Weighted clusters for the SU(3) Heisenberg model on the bilayer square lattice, J = (1, 1)

SU(3) spins, each with three colours, sit on the infinite bilayer square lattice. Its 2D cell has two sites (A1, A2), and A1(1,0) is A1 shifted by (1,0) cells. Each cell's five bonds form two symmetry classes:
class 1, J₁ = 1: A1–A1(1,0), A1–A1(0,1), A2–A2(1,0), A2–A2(0,1) (in a layer, making separate nets)
class 2, J₂ = 1: A1–A2 (rungs, making dimers)
H = Σ J Pᵢⱼ counts each bond once. Pᵢⱼ swaps two sites' colours. Bound the ground-state energy per site, e.

Bounds are rounded outwards (lower ones down, upper ones up), and a tiny safety margin can shift even round values. Unless stated otherwise, gaps and percentages come from the printed numbers.

Let p₁, p₂ be the means of ⟨P⟩ over each class. Then e = 2p₁ + 0.5 p₂. The contents of Young diagrams with at most three rows show 4p₁ + p₂ ≥ −2 on a five-arm star (A1, A2, A1(1,0), A1(−1,0), A1(0,1), A1(0,−1)). Multiplying by 0.5 gives e ≥ −1.0000.

Any state bounds e from above. These repeat a unit along the given cell vectors, perhaps with commuting or disjoint gates on top, so that interval arithmetic can evaluate them on the infinite lattice.
optimized unit | repeated by | e ≤
four unentangled spins | (1,1) (1,−1) | 10⁻⁶
one 10-site and one 8-site cluster | (4,−1) (1,2) | −0.3826
one 10-site and one 8-site cluster joined by six 3-site gates | (4,−1) (1,2) | −0.5121

For Anderson's cluster bound, spread one cell's total couplings, 4 for p₁ and 1 for p₂, over the matching terms in a cluster, to make an operator W. Averaged over its symmetry copies, ⟨W⟩ = 2e in the ground state, so e ≥ λ/2 for its lowest eigenvalue λ. The weights can be tuned, and other terms added with weights that cancel over equivalent places, since neither changes that average. These are five of 31 clusters tried with tuned weights, each the best trade-off of bound and simplicity in its size range, except IV, picked as a weaker contrast:
I, A1 with four of its five neighbours: A1, A1(−1,0), A1(0,1), A1(0,−1), A2
II, A1 with its five neighbours: A1, A2, A1(1,0), A1(−1,0), A1(0,1), A1(0,−1)
III, a square with four of its twelve neighbours: A1, A2, A2(1,0), A1(1,0), A1(−1,0), A2(−1,0), A1(0,1), A1(0,−1)
IV, a class-1 square with four of its twelve neighbours: A1, A1(1,0), A1(1,1), A1(0,1), A2, A2(1,0), A2(0,1), A2(1,1)
V, a class-1 square with six of its twelve neighbours and one further site: A1, A1(1,0), A1(1,1), A1(0,1), A2(0,1), A2(1,0), A2, A2(1,1), A1(−1,1), A1(0,2), A1(−1,2)

The table has certified lower bounds on e, with the number of free weights in brackets. The gap is from a row's best bound to the best trial state's energy, relative to 1.3454, that state's depth below the infinite-temperature energy 5/6.
cluster | sites | bonds by class | equal weights | tuned weights | added pair terms | added three-site terms | gap | seconds
I | 5 | 3+1 | −1.3018 | −1.3018 (1) | −1.3018 (2) | −1.3018 (3) | 59% | 0.2
II | 6 | 4+1 | −1.0001 | none free | none free | none free | 36% | <0.1
III | 8 | 6+3 | −1.3409 | −1.0001 (3) | −1.0001 (7) | −0.9726 (20) | 34% | 0.9
IV | 8 | 8+4 | −1.0514 | none free | none free | none free | 40% | <0.1
V | 11 | 12+4 | −1.0361 | −0.9770 (7) | −0.9343 (23) | not run | 31% | 9
On V, tuned weights close 11% of the gap from −1.0361 and added pair terms 8.1%. The 6 sites of II beat the 8 of IV by 0.0513.

Number the sites of V from 1 to 11. Each row's terms share its weight evenly.
for | terms | equal weight | mean in a ground state of that W | tuned weight
p₁ | 1–2, 2–3 | 2/3 | −0.487 | 0.41
p₁ | 1–4, 3–4 | 2/3 | −0.307 | 1.365
p₁ | 4–9, 4–10 | 2/3 | −0.449 | 1.277
p₁ | 5–7, 5–8 | 2/3 | −0.544 | 0.437
p₁ | 6–7, 6–8 | 2/3 | −0.375 | 0.48
p₁ | 9–11, 10–11 | 2/3 | −0.499 | 0.031
p₂ | 1–7, 3–8 | 0.5 | −0.404 | 0.24
p₂ | 2–6 | 0.25 | −0.357 | 0.168
p₂ | 4–5 | 0.25 | −0.025 | 0.592
Equal weights let p₁ be −0.544 on 5–7 but −0.307 on the equivalent 1–4. Tuning gives these two terms the weights 0.22 and 0.68, and both means become −0.447 in a mixture of the tuned W's lowest states. For the Young diagrams [4,4,3], [5,4,2], [5,3,3], [6,3,2], [5,5,1], W's lowest levels are −1.9541, −1.9454, −1.9449, −1.8998, −1.8700, and no other sector goes below the least of them. With these rounded weights, interval Cholesky factorization proves W ≥ −1.9542, so e ≥ −0.9771. The table's −0.9770 comes from a separate certificate, with the weights tuned to seven decimals.

That optimum still tells apart operators that the lattice makes equivalent. Added terms equalize the sets (a), (b) and (c) in turn, each the best of up to four tried, using eleven of the 16 further free weights.
set | added terms | mean just before its turn | weight
(a) | P on 1–3 | 0.865 | 0.0086
(a) | P on 1–9, 3–10 | −0.136 | −0.1369
(a) | P on 2–4 | 0.465 | 0.0853
(a) | P on 4–11 | 0.497 | 0.0824
(a) | P on 5–6 | −0.235 | −0.0226
(a) | P on 7–8 | 0.336 | −0.0125
(a) | P on 9–10 | 0.906 | −0.0043
(b) | P on 1–5, 3–5 | 0.172 | 0.0196
(b) | P on 1–6, 3–6 | 0.426 | −0.053
(b) | P on 2–7, 2–8 | 0.018 | −0.0483
(b) | P on 4–7, 4–8 | 0.567 | 0.1192
(b) | P on 5–9, 5–10 | 0.419 | −0.0375
(c) | P on 6–9, 6–10 | 0.085 | −0.0428
(c) | P on 7–11, 8–11 | 0.261 | 0.0428
The nine earlier weights are now 0.5551, 1.3857, 1.0648, 0.3901, 0.3528, 0.2515, 0.3633, 0.1212, 0.5155. With this rounding, W ≥ −1.8710, so e ≥ −0.9355, a gain of 0.0416. With unrounded weights, the three steps bring 71%, 24% and 5% of the gain. The table's −0.9343 comes from a separate certificate, with all 23 free weights tuned to seven decimals.

The best lower bound is the table's entry for V with added pair terms, whose certificate isn't printed. So −0.9343 ≤ e ≤ −0.5121, which is 0.5121 to 0.9343 below the unentangled state's 0. Diagonalizing 10 sites with periods (2,−1) (1,2) gives an uncertified −0.4590, which the upper bound rules out for the infinite lattice.
uncertified mean | optimum of cluster V | best trial state | difference × coefficient in e
p₁ | −0.4171 | −0.2121 | 0.4100
p₂ | −0.2000 | −0.1759 | 0.0121
The last column adds up to 0.4221, which differs from cluster V's gap of 0.4222 owing to rounding.

Reusing cluster II, without added terms, at other values of J₂ gives these bounds, beside its uncertified means:
J₂ | e ≥ | p₁ | p₂
0.25 | −0.9812 | −0.50 | 0.10
0.5 | −0.9748 | −0.49 | 0.00
0.75 | −0.9812 | −0.47 | −0.10
1.25 | −1.1251 | −0.25 | −1.00
1.5 | −1.2501 | −0.25 | −1.00
2 | −1.5001 | −0.25 | −1.00